A ground-state bootstrap for a spin-½ chain with XIZ, ZIX, XXZ, ZXX and YY terms

Each site n ∈ ℤ has a spin ½, with Pauli matrices Xₙ, Yₙ, Zₙ, and

H = Σₙ [XₙZₙ₊₂ + ZₙXₙ₊₂ − 0.5 (XₙXₙ₊₁Zₙ₊₂ + ZₙXₙ₊₁Xₙ₊₂) + 1.5 YₙYₙ₊₁].

Without a trial state, bound ⟨XₙZₙ₊₂⟩ and the energy per site, e, in every translation-invariant ground state.

Bounds are rounded outwards (lower ones down, upper ones up). Widths and percentages come from the printed bounds.

A ground state is stationary and no local operator A can lower its energy, so ⟨[H, A]⟩ = 0 and ⟨A†[H, A]⟩ ≥ 0. Here

[H, Xₙ] = 2i(−1.5Yₙ₋₁Zₙ − 1.5ZₙYₙ₊₁ + Xₙ₋₂Yₙ + YₙXₙ₊₂ − 0.5Xₙ₋₂Xₙ₋₁Yₙ − 0.5YₙXₙ₊₁Xₙ₊₂),
[H, Yₙ] = 2i(−Xₙ₋₂Xₙ + Zₙ₋₂Zₙ − XₙXₙ₊₂ + ZₙZₙ₊₂ + 0.5Xₙ₋₂Xₙ₋₁Xₙ − 0.5Zₙ₋₂Xₙ₋₁Zₙ − 0.5Xₙ₋₁ZₙZₙ₊₁ − 0.5Zₙ₋₁ZₙXₙ₊₁ + 0.5XₙXₙ₊₁Xₙ₊₂ − 0.5ZₙXₙ₊₁Zₙ₊₂),
[H, Zₙ] = 2i(1.5Yₙ₋₁Xₙ + 1.5XₙYₙ₊₁ − Zₙ₋₂Yₙ − YₙZₙ₊₂ + 0.5Zₙ₋₂Xₙ₋₁Yₙ + 0.5Xₙ₋₁YₙZₙ₊₁ + 0.5Zₙ₋₁YₙXₙ₊₁ + 0.5YₙXₙ₊₁Zₙ₊₂).

A semidefinite program over locally translation-invariant density matrices on four spins gives only ⟨XₙZₙ₊₂⟩ ≤ 1. Each line adds one equation, or the real part of one inequality, rescaled and with its strings translated to the origin. It was picked for its gain and brevity, from up to 12 violated ones tried at that step. Its value at the previous optimum and the program's new bound follow.
- A = Y₁Y₂: ⟨4X₁Z₃ + 4Z₁X₃ − X₁X₂Z₃ − Z₁X₂X₃⟩ ≤ 0 (was 4.00), and still ⟨XₙZₙ₊₂⟩ ≤ 1.
- A = X₁X₂ + Z₁Z₂: ⟨3Y₁Y₂ + 2X₁Z₃ − 3Y₁Y₃ + 2Z₁X₃ − X₁X₂Z₃ + X₁Z₂X₃ − Z₁X₂X₃⟩ ≤ 0 (was 3.00), and now ⟨XₙZₙ₊₂⟩ ≤ 0.736.
- A = X₂ + iY₁Z₂: ⟨6Y₁Y₂ + 4X₁Z₃ + 3Y₁Y₃ + 4Z₁X₃ − 2X₁X₂Z₃ − X₁Z₂X₃ − Z₁X₂X₃⟩ ≤ −3 (was −2.53), and now ⟨XₙZₙ₊₂⟩ ≤ 0.722.
- A = Y₁Z₂: ⟨3X₁ − X₁Z₂ − 2X₁Z₂X₃ + 3Y₁X₂Y₃ − 2Z₁Y₂Y₃ + 2Z₁Z₂Z₃ − 2Y₁Y₂Z₄ − 2X₁X₃Z₄ + 2Z₁Z₃Z₄ + X₁X₂X₃Z₄ + Y₁Y₂X₃Z₄ − Z₁X₂Z₃Z₄⟩ = 0 (was 0.91), and now ⟨XₙZₙ₊₂⟩ ≤ 0.712.

Starting afresh from e ≤ 2.651:
- A = X₁ + 2iZ₁Y₂: ⟨30Y₁Y₂ + 26X₁Z₃ + 12Y₁Y₃ + 26Z₁X₃ − 5X₁X₂Z₃ − 4X₁Z₂X₃ − 13Z₁X₂X₃⟩ ≤ −12 (was 73.22), and now e ≤ 0.082.
- A = X₁X₂ + Z₁Z₂: ⟨3Y₁Y₂ + 2X₁Z₃ − 3Y₁Y₃ + 2Z₁X₃ − X₁X₂Z₃ + X₁Z₂X₃ − Z₁X₂X₃⟩ ≤ 0 (was 2.72), and now e ≤ −0.153.
- A = X₂ + iY₁Z₂: ⟨6Y₁Y₂ + 4X₁Z₃ + 3Y₁Y₃ + 4Z₁X₃ − 2X₁X₂Z₃ − X₁Z₂X₃ − Z₁X₂X₃⟩ ≤ −3 (was −0.69), and now e ≤ −0.393.
No short condition was found that clearly improves ⟨XₙZₙ₊₂⟩ ≥ −1.

The state may be averaged over complex conjugation and over the Pauli strings that commute with H, which settles many equations. With the remaining ones that fit the window (for single strings A within it), and the inequalities of all A on k adjacent spins, the bounds are as follows. Widths are those of e, relative to the estimate |e| ≈ 2.05038 from the trial state below.

spins | k | equations | ⟨XₙZₙ₊₂⟩ | e | width / |e| | time
3 | 1 | 1 | −1 to 1 | −2.846 to 0.152 | 146% | 0.04 s
4 | 2 | 5 | −0.998 to 0.543 | −2.647 to −0.498 | 105% | 0.2 s
5 | 3 | 22 | −0.603 to 0.002 | −2.1581 to −1.113 | 51% | 2 s
6 | 3 | 92 | −0.562 to −0.034 | −2.128 to −1.142 | 48% | 25 s

A matrix-product state of bond dimension 32 has ⟨XₙZₙ₊₂⟩ = −0.4299 and proves e ≤ −2.05038. On five spins:

conditions | ⟨XₙZₙ₊₂⟩
equations only | −0.708 to 0.708
equations, k = 1 | −0.708 to 0.708
equations, k = 2 | −0.688 to 0.429
equations, k = 3 | −0.603 to 0.002
e ≤ −2.05038 only | −0.619 to −0.203
equations, k = 3, e ≤ −2.05038 | −0.556 to −0.275

The interval from commutators, of width 0.605, is 1.5 times wider than the one from the trial energy, of width 0.416. On five spins positivity alone gives e ≥ −2.1605, and commutators raise that to −2.1581, closing about 2% of its gap to −2.05038. Without a trial state, the best bounds are −0.562 ≤ ⟨XₙZₙ₊₂⟩ ≤ −0.034 and −2.128 ≤ e ≤ −1.142. They come from the first table's row for six spins. The programs' certificates are not printed.